Lower bounds from smaller clusters, for a biexciton with hole mass 8 and electron mass 1

Four point charges move in continuous three-dimensional space, with H = Σ pᵢ²/2mᵢ + Σᵢ<ⱼ qᵢqⱼ/rᵢⱼ and ħ = 1. Particles 1 to 4 have charges +1, +1, −1, −1 and masses 8, 8, 1, 1. E is the bottom of the spectrum, at zero total momentum, with identical particles symmetric in space. Labels such as 13 name groups of particles. Bound E by splitting H.

Bounds are rounded outwards (lower ones down, upper ones up). Gaps, and percentages of them, come from the printed numbers.

If H is split into pieces, E is at least the sum of their ground energies. An attraction −g/r with kinetic energy νk²/2, where the momentum k is conjugate to the separation, has the ground energy −g²/(2ν). An isolated pair has ν = 1/mᵢ + 1/mⱼ:
attracting pairs | g | ν | energy alone
13, 14, 23, 24 | 1 | 1.125 | −4/9

Drop the repulsions (12, 34) and divide each particle's kinetic energy equally among its attractions. Rounded down, the pairs get ν₁₃ = ν₁₄ = ν₂₃ = ν₂₄ = 0.5625, so E ≥ −½[4 × 1/0.5625] ≥ −3.5556. Tuning the shares was found to gain under 1%.

At zero total momentum p₁ can be eliminated, and any combination Σcₙpₙ with cⱼ − cᵢ = 1 (and c₁ = 0) is conjugate to the separation of i and j. A semidefinite program picks
k₁₃ = 0.29p₂ + p₃ + 0.17p₄, ν₁₃ = 0.725
k₁₄ = 0.29p₂ + 0.17p₃ + p₄, ν₁₄ = 0.725
k₂₃ = −0.29p₂ + 0.71p₃ − 0.12p₄, ν₂₃ = 0.725
k₂₄ = −0.29p₂ − 0.12p₃ + 0.71p₄, ν₂₄ = 0.725
To three decimals, Σνk² is 0.244p₂² + 1.122p₃² + 1.122p₄² + 0.244p₂·p₃ + 0.244p₂·p₄ + 0.246p₃·p₄, and twice the kinetic energy is 0.25p₂² + 1.125p₃² + 1.125p₄² + 0.25p₂·p₃ + 0.25p₂·p₄ + 0.25p₃·p₄. Unrounded, the latter minus the former is positive semidefinite. So E ≥ −½[4 × 1/0.725] ≥ −2.7587.

A triple can also keep part of a repulsion. Each takes a positive part of the kinetic form, which fixes its three ν (rounded here, with their shares of the isolated values; the rest of each is spent in triples that lack that pair). Its energy is at least inf (hφ)/φ for its Hamiltonian h and any φ > 0 (Barta). Here log φ is a polynomial of 255 terms in compactified distances, and Bernstein expansions verify the infimum. With optimized shares:
134 (and likewise 234): potential −0.45/r₁₃ − 0.45/r₁₄ + 0.5/r₃₄, with ν₁₃ = 0.3697 (33%), ν₁₄ = 0.3697 (33%), ν₃₄ = 0.1598 (8.0%). Its pair 13 alone would have −0.2739, and the triple is above −0.27699.
123 (and likewise 124): potential −0.55/r₁₃ − 0.55/r₂₃ + 0.5/r₁₂, with ν₁₃ = 0.6472 (58%), ν₂₃ = 0.6472 (58%), ν₁₂ = 0.0074 (3.0%). Its pair 13 alone would have −0.2337, and the triple is above −0.29601.
So E ≥ −2 × 0.27699 − 2 × 0.29601 ≥ −1.1460.

Alternatively, keep all six forces. At each distance R of its nuclei, a hydrogen molecule's electrons lie above the clamped curve W(R), which includes 1/R and is bounded below separately. Let −ε(s) be the resulting lower bound on the nuclear motion sk²/2 + W, so that ε(0) = 1.1746. Let 3 and 4 play the molecule's electrons, with an inverse mass of at least a = 1, and keep only the relative motion of 1 and 2, whose inverse masses, rounded down, add up to ν = 0.25. Scaling gives s = ν/a ≥ 0.25, and E ≥ −ε/a = −1.0509/1 ≥ −1.0509. Better, give a share θ of the whole potential to this molecule, with a = 0.9975, and the rest to a second, of opposite charges, in which 1 and 2 play the electrons, with inverse mass b = 0.095. What is left lets the nuclei vibrate with s = (0.25 − 2b)/a ≥ 0.06 and (2 − 2a)/b ≥ 0.052. So E ≥ −1.1066θ²/a − 1.1108(1 − θ)²/b, whose maximum, near θ = 0.913, is at least −1.0133.

From above, 200 correlated Gaussians give E ≤ −0.9520, in ball arithmetic. Relative to that energy:
pieces | E ≥ | gap | seconds
pairs, equal shares | −3.5556 | 273% | –
pairs, mixed momenta | −2.7587 | 190% | 0.02
triples | −1.1460 | 20% | 56
one hydrogen molecule | −1.0509 | 10% | –
two hydrogen molecules | −1.0133 | 6.4% | –
Thus −1.0133 ≤ E ≤ −0.9520, from the row for two hydrogen molecules. Triples close 89% of the gap that pairs leave.

The rest is uncertified. The triples' own trial energies add up to −1.1380, so up to about 4.1% of their gap comes from bounding them, and the rest from the splitting. With the repulsions dropped, the best triples would give about −2.63. In the Gaussian state the repulsion is 0.489 (12) and 0.440 (34), or 51% of the pairs' gap of 1.8067. Each triple's mean in that state exceeds its bound. The last column is the loss, relative to |E|, of the best splitting without that triple and its copies.
triple | mean | excess, over all copies | loss without it
134 (×2) | −0.20832 | 0.13734 | 43%
123 (×2) | −0.26770 | 0.05662 | 84%

The relaxations' optimal ⟨1/r⟩, beside the Gaussian state's:
pairs | coupling | pairs' optimum | triples' optimum | Gaussians
12 | +1 | dropped | 0.44 | 0.489
13, 14, 23, 24 | −1 | 1.38 | 0.74 | 0.708
34 | +1 | dropped | 0.24 | 0.440